The dipole moment μ_z of AlN from energy bounds alone

AlN has a bond of 1.67 Å, with z pointing from Al to N. Ĥ is the Coulomb Hamiltonian of 8 electrons (12 more are frozen) in 8 orbitals: 5σ² 2π⁴ 6σ² of Hartree–Fock (RHF) in cc-pVTZ, and the span of their 4 most occupied MP2 natural virtuals. Its rounded integrals define a finite-basis problem, not the continuum one. Energies are in mEh, with totals counted from E(RHF) = −296.191 Eh. The Fock levels are 5σ −975 (84% on N), 2π −395 (88% on N), 6σ −372 (79% on Al), 7σ 39 (71% on N), 3π 355 and 8σ 736. Percentages are uncertified weights of orbitals on atoms and, below, of vectors in excitations i → a of the RHF determinant (only the largest are listed).

ψ is the lowest of 492 ¹A₁ states (in C₂v), and A is the dipole moment μ_z, Σqz over all charges q, about the centre of nuclear charge (in D). Operators are projected on these states. Enclose ⟨A⟩ in ψ from the concavity of the lowest energy of Ĥ + λA, using a sharp floor under the second level and these trial states, found anew at each λ in fixed orbitals: configuration interaction truncated by excitation rank. Bounds are rounded outwards. Widths are taken from the printed bounds; other table entries, intermediate steps and diagnostics use unrounded values.

As exceptions, the worked example's bounds on ⟨A⟩, its δ, each λ* and ratios quoted in the text come from the printed numbers. The Ritz bound U is rounded up, and Temple's L down.

Shell by shell, RHF gives 17.642 (frozen electrons) − 2×4.430 (5σ) − 4×4.353 (2π) + 2×2.652 (6σ) ≈ −3.3. A's spectrum lies between A₋ = −25.6 and A₊ = 26. With ψ as a trial state, the lowest ¹A₁ level of Ĥ + λ(A + 3.3) obeys E₀(λ) ≤ E₀(0) + λ(⟨A⟩ + 3.3). So ⟨A⟩ is enclosed by a Ritz bound U ≥ E₀(0) and Temple's L = E − σ²/(β − E) ≤ E₀(±λ), where E and σ are a trial state's mean energy and spread. β is the second level (at λ = 0, 96% 2π² → 7σ²) rounded down, and is proved by an untimed Cholesky factorization after lifting the lowest state. λ is in mEh per D.

CISDTQ5 (441 functions) has U = −147.0. At λ = 10, L = −175.60 − 40.994²/(3 + 175.60) ≈ −185.1, so ⟨A⟩ ≥ −3.3 + (−185.1 + 147.0)/10 ≈ −7.2. At λ = −10, L = −139.12 − 37.263²/(−62 + 139.12) ≈ −157.2, so ⟨A⟩ ≤ −3.3 + (−147.0 + 157.2)/10 ≈ −2.2.
λ | E | σ | β | L | ⟨A⟩
−50 | −319.1 | 24.7 | −258 | −329.1 | ≤ 0.4
−20 | −157.4 | 30.7 | −103 | −174.8 | ≤ −1.9
−10 | −139.1 | 37.3 | −62 | −157.2 | ≤ −2.2
−5 | −140.1 | 39.6 | −44 | −156.5 | ≤ −1.4
−2 | −143.6 | 40.5 | −34 | −158.6 | ≤ 2.5
0 | −147.0 | 40.9 | −27 | −161.0 | –
2 | −151.3 | 41.2 | −21 | −164.3 | ≥ −12.0
5 | −159.0 | 41.3 | −11 | −170.6 | ≥ −8.1
10 | −175.6 | 41.0 | 3 | −185.1 | ≥ −7.2
20 | −221.8 | 39.1 | 7 | −228.5 | ≥ −7.4
50 | −475.2 | 32.1 | −223 | −479.3 | ≥ −10.0

Summed over excited states, the uncertified curvature −E₀″(0) is χ = 2×1.53²/135 (79% 2π² → 7σ²) + 2×3.09²/201 (55% 6σ → 7σ) + 2×1.86²/360 (47% 6σ² → 7σ²) + 2×3.45²/663 (37% 2π → 3π) + … ≈ 0.202. If the uncertainty δ = U − L(0) = 14.0 and χ stayed constant, ±λ would give a width of 2δ/λ + χλ, which is least, 4.8, at λ* = √(28.0/0.202) ≈ 12. Of the actual 5.0, rounding aside, about 55% comes from the errors of L, 43% from curvature and the rest from the error of U.

For each trial space, trying round λ in a range set by λ*, the excitation gap and A's spread, and with the width in units of 1.90, the distance from RHF's −3.32 to the uncertified true −5.22:
trial | dimension | ms each | δ | λ* | best λ tried | lower | upper | width
RHF | 1 | <0.1 | no bound, as E > β | – | – | – | – | –
CISD | 51 | 0.3 | 410 | 64 | 20, −50 | −23 | A₊ | 26
CISDT | 159 | 0.7 | 300 | 55 | ±50 | −13 | 9 | 12
CISDTQ | 333 | 3 | 33 | 18 | ±20 | −8.3 | 0.0 | 4.4
CISDTQ5 | 441 | 6 | 14 | 12 | ±10 | −7.2 | −2.2 | 2.6
CISDTQ56 | 485 | 8 | 0.46 | 2.1 | ±2 | −5.64 | −4.76 | 0.46

From CISDTQ5 to CISDTQ56, δ shrinks 30-fold and the width 5.7-fold. The RHF value, −3.325, is first excluded by CISDTQ56, and that proves that correlation in this space lowers ⟨A⟩ by 1.43 to 2.32 D. ⟨A⟩ is negative, as CISDTQ5 is the first to prove, so that the N end is the negative one. Of the uncertified shift, −1.90, changes of occupation (chiefly 5σ −0.024, 2π −0.139, 6σ −0.228, 7σ +0.243 and 3π +0.132) supply −0.65. The other −1.25 is off-diagonal, A_pq times the density matrix, with its largest terms from 6σ–7σ (2×4.67×(−0.256) ≈ −2.4) and 2π–3π (4×1.89×0.116 ≈ 0.88).

Varying Al–N, with new orbitals but λ kept near its best value above, CISDTQ56 gives:
Al–N | RHF value | β − U | δ | λ | lower | upper
1.50 Å | −3.05 | 177 | 0.28 | ±2 | −5.04 | −4.42
1.67 Å | −3.32 | 121 | 0.46 | ±2 | −5.64 | −4.76
2.00 Å | −4.29 | 60 | 0.59 | ±2 | −5.9 | −4.7
2.30 Å | −5.73 | 55 | 0.26 | ±2 | −6.03 | −5.31
2.70 Å | −7.91 | 77 | 0.056 | ±1 | −7.36 | −7.07